Certified correlations of the spin-1 Heisenberg distorted diamond chain

Each cell n ∈ ℤ has spins aₙ, bₙ and cₙ of length 1 (ħ = 1), and

H = Σₙ [aₙ·bₙ + cₙ·aₙ₊₁ − 0.5 bₙ·cₙ + 0.5 (aₙ·cₙ + bₙ·aₙ₊₁)].

Bound the mean of O = aₙ·bₙ, averaged over n, in every ground state, and then other correlations.

Bounds are rounded outwards (lower ones down, upper ones up). Widths come from the printed bounds.

The spectrum of O runs from −2 to 1. A matrix-product state of bond dimension χ = 48 has energy at most U = −4.2404 per cell. A ground state of H is a trial state for H + tΣₙO, so if that operator's energy is at least L(t), then t⟨O⟩ ≥ L(t) − U.

For t = 1, that operator is the sum of the translates of

K = 2 a₂·b₂ + c₁·a₂ + 0.25 b₁·c₁ − 0.75 b₂·c₂ + 0.5 a₂·c₂ + 0.5 b₁·a₂.

The lowest sectors of K begin at −5.564 for total spin 1, −5.727 for 2 and −5.7874 for 3. So ⟨O⟩ ≥ (−5.788 + 4.2404)/1 ≥ −1.548.

For t = −0.5, take

K = 0.5 a₂·b₂ + c₁·a₂ − 0.7 b₁·c₁ + 0.2 b₂·c₂ + 0.5 a₂·c₂ + 0.5 b₁·a₂.

The lowest sectors of K begin at −3.386 for total spin 1, −3.619 for 2 and −3.679 for 3. So ⟨O⟩ ≤ (−3.679 + 4.2404)/(−0.5) ≤ −1.122.

Averaged over translations, any state's density matrix on the consecutive sites b₁, c₁, a₂, b₂, c₂, a₃, b₃ (written b₁…b₃) has equal marginals on its first and last four spins. Minimizing the energy over all such matrices, at round values of t picked with hindsight from the optimization below, gives:

t | L(t) | ⟨O⟩
−1 | −3.157 | ≤ −1.083
−0.5 | −3.651 | ≤ −1.178
−0.2 | −4.0143 | ≤ −1.130
0.2 | −4.5509 | ≥ −1.553
0.5 | −4.983 | ≥ −1.486
1 | −5.744 | ≥ −1.504

With t optimized for each side, and shown rounded, the interval closes as follows. Each row rests on separate certificates, which are not printed. Widths are fractions of the operator's spectral range.

best cluster tried of each length, by L(0) | L(0) | best t (lower, upper) | ⟨O⟩ | width | time
a₁…a₂ | −5.108 | 22, −1.277 | −1.995 to −0.895 | 37% | 0.05 s
b₁…c₂ | −4.320 | 0.91, −0.513 | −1.545 to −1.124 | 14% | 0.09 s
a₁…c₂ | −4.310 | 0.82, −0.561 | −1.538 to −1.128 | 14% | 0.2 s
b₁…b₃ | −4.277 | 0.55, −0.417 | −1.484 to −1.182 | 10% | 1 s

Without any U, b₁…b₃ allows −2 to 1; with U = −3.49999 (χ = 1), −1.855 to −0.414; with U = −4.083 (χ = 2), −1.641 to −0.937; with U = −4.2329 (χ = 4), −1.497 to −1.165.

The same method bounds other means. The last two columns, from the density matrix that gives L(0) and from the trial state, are uncertified.

operator | spectral range | proved on b₁…b₃ | width | at L(0) | trial state
aₙ·bₙ | 3 | −1.484 to −1.182 | 10% | −1.343 | −1.346
bₙ·cₙ | 3 | 0.919 to 0.999 | 2.7% | 0.975 | 0.971
aₙ·cₙ | 3 | −1.259 to −0.897 | 12% | −1.087 | −1.064
(aₙ·bₙ)² | 3 | 2.151 to 2.683 | 18% | 2.416 | 2.418
(bₙ·cₙ)² | 3 | 1 to 1.030 | 1.0% | 1.000 | 1.000
cₙ·bₙ₊₁ | 3 | 0.912 to 1 | 2.9% | 0.982 | 0.960
aₙ·aₙ₊₁ | 3 | 0.670 to 0.971 | 10% | 0.895 | 0.795
bₙ·bₙ₊₁ | 3 | 0.821 to 0.985 | 5.5% | 0.929 | 0.894
aₙ·bₙ₊₁ | 3 | −1.035 to −0.597 | 15% | −0.830 | −0.765

These averages over n have consequences. The spins aₙ and bₙ are entangled for at least some n, as −1.182 < −1, the limit for separable states.